Can H₈⁷⁺ as an eclipsed trigonal dumbbell hold together at any size?

Nucleus 1 (charge 1) is at (0,0,0.6a); nucleus 2 (charge 1) is at (0,0,−0.6a); nuclei 3–5 (charge 1) are at height z = 1.2a, 0.6a from the z axis, at azimuths 0°, 120° and 240°; nuclei 6–8 (charge 1) are at height z = −1.2a, 0.6a from the z axis, at azimuths 0°, 120° and 240°. They are held fixed. An electron in ℝ³, at distances r₁, …, r₈ from them, has H = −½Δ − 1/r₁ − … − 1/r₈ in atomic units. Does its ground energy E(a), plus the nuclear repulsion, ever fall below hydrogen's −0.5? If the charges are multiplied by t, below which t* does some size fall under the scaled atom's −0.5t²?

Bounds are rounded outwards (lower ones down, upper ones up), with coefficients of −1/a² rounded up and sizes after "up to" rounded down. The gap comes from the printed bounds.

The point group D₃h makes the sites within {1,2} and {3–8} equivalent. The repulsion is u/a with u = 6/0.849 + 6/1.04 + 1/1.2 + 6/1.90 + 3/2.4 + 6/2.62, which with exact distances is between 20.3 and 20.4. So H₈⁷⁺ can be bound only where B = a(−0.5 − E) exceeds u.

Large a. For any vector field F, ‖∇ψ + Fψ‖² ≥ 0 shows that E is above the least value of W = potential + ½div F − ½F². Take F radial, of size Z(1 − r²/(0.42a)²), within 0.42a of each nucleus Z, and zero elsewhere. There the other charges Z′, at distances xa, attract by at most Φ/a + Gr/a², with Φ = Σ Z′/x and G = Σ Z′/(x(x − 0.42)). So W ≥ −Z²/2 − Φ/a − Gr/a² + (Z²r²/2 − 2Zr)/(0.42a)². Minimizing over r leaves −Z²/2 − Φ/a − (2 + 0.1764G/Z)²/(0.3528a²). Outside, W is harmonic, and it jumps up on leaving a sphere, so it is no lower. With exact distances and Φ and G rounded up, E is above the least of these:
site 1: Φ = 3/0.849 + 1/1.2 + 3/1.90 ≈ 5.96 and G = 3/(0.849×0.429) + 1/(1.2×0.78) + 3/(1.90×1.48) ≈ 10.39, giving −0.5 − 5.96/a − 41.7/a²;
site 3: Φ = 1/0.849 + 2/1.04 + 1/1.90 + 1/2.4 + 2/2.62 ≈ 4.82 and G = 1/(0.849×0.429) + 2/(1.04×0.619) + 1/(1.90×1.48) + 1/(2.4×1.98) + 2/(2.62×2.20) ≈ 6.78, giving −0.5 − 4.82/a − 29/a².

Small a. E rises with a (Lieb–Simon) from the united atom's −32, so B ≤ u up to a = 20.3/31.5 ≥ 0.64. Birman–Schwinger floors carry that on. They keep 2 shells of Sturmians a site, and overstate the attraction by giving all later shells the next one's strength, 1/3:
E(0.64) ≥ −9.17 covers a ≤ 20.3/8.67, so up to 2.3.
E(2.3) ≥ −5.62 covers a ≤ 20.3/5.12, so up to 3.9.
From 3.9 on, the large-a formula gives B ≤ 16.7 ≤ 20.3. So no size of this H₈⁷⁺ is bound. With 1 shell the steps only get to 2. It takes 2 steps with 2 shells (20 ms) and 2 steps with 3 shells (20 ms).

Charges times t, at size a/t, have t² times the energy and t³ times the repulsion, so t* = sup B/u. (Below it the cluster beats one atom and bare nuclei, though it may still break up in other ways.) The floors below use 15 shells, or where starred Neumann bracketing with a sphere around each nucleus. Between rows E rises, and a²E lies above its chord, being a minimum of functions linear in a. That gives a ceiling on B throughout the stretch from the row before. The last column, from Gaussians, is uncertified.
a | E ≥ | B ≤ | B ≤, throughout | B ≈
0.6 | −8.816 | 4.99 | 5.29 | 4.99
1.2 | −5.276 | 5.74 | 5.74 | 5.73
1.8 | −3.838 | 6.01 | 6.01 | 6.00
2.4 | −3.050 | 6.12 | 6.12 | 6.11
3 | −2.552 | 6.16 | 6.17 | 6.14
3.6 | −2.209 | 6.16 | 6.17 | 6.13
4.8 | −1.776 | 6.13 | 6.19 | 6.06
6 | −1.524 | 6.15 | 6.17 | 6.01
7.2 | −1.368 | 6.25 | 6.25 | 5.98
9.6 | −1.200 | 6.72 | 6.72 | 5.96
12 | −1.121 | 7.46 | 7.46 | 5.95
14.4 | −1.079 | 8.34 | 8.34 | 5.95
18 | −0.9525* | 8.15 | 8.37 | 5.95
Beyond 18, the large-a formula gives B ≤ 8.28. At a = 3 a Sturmian trial function has E ≤ −2.538, so B reaches 6.11. The ceiling 8.37 comes from 14.4 ≤ a ≤ 18, where B is really about 5.95, so most of the slack there is in the floors. So 6.11/20.4 ≤ t* ≤ 8.37/20.3, or t* is in [0.299, 0.413], a gap of 38% of the lower end.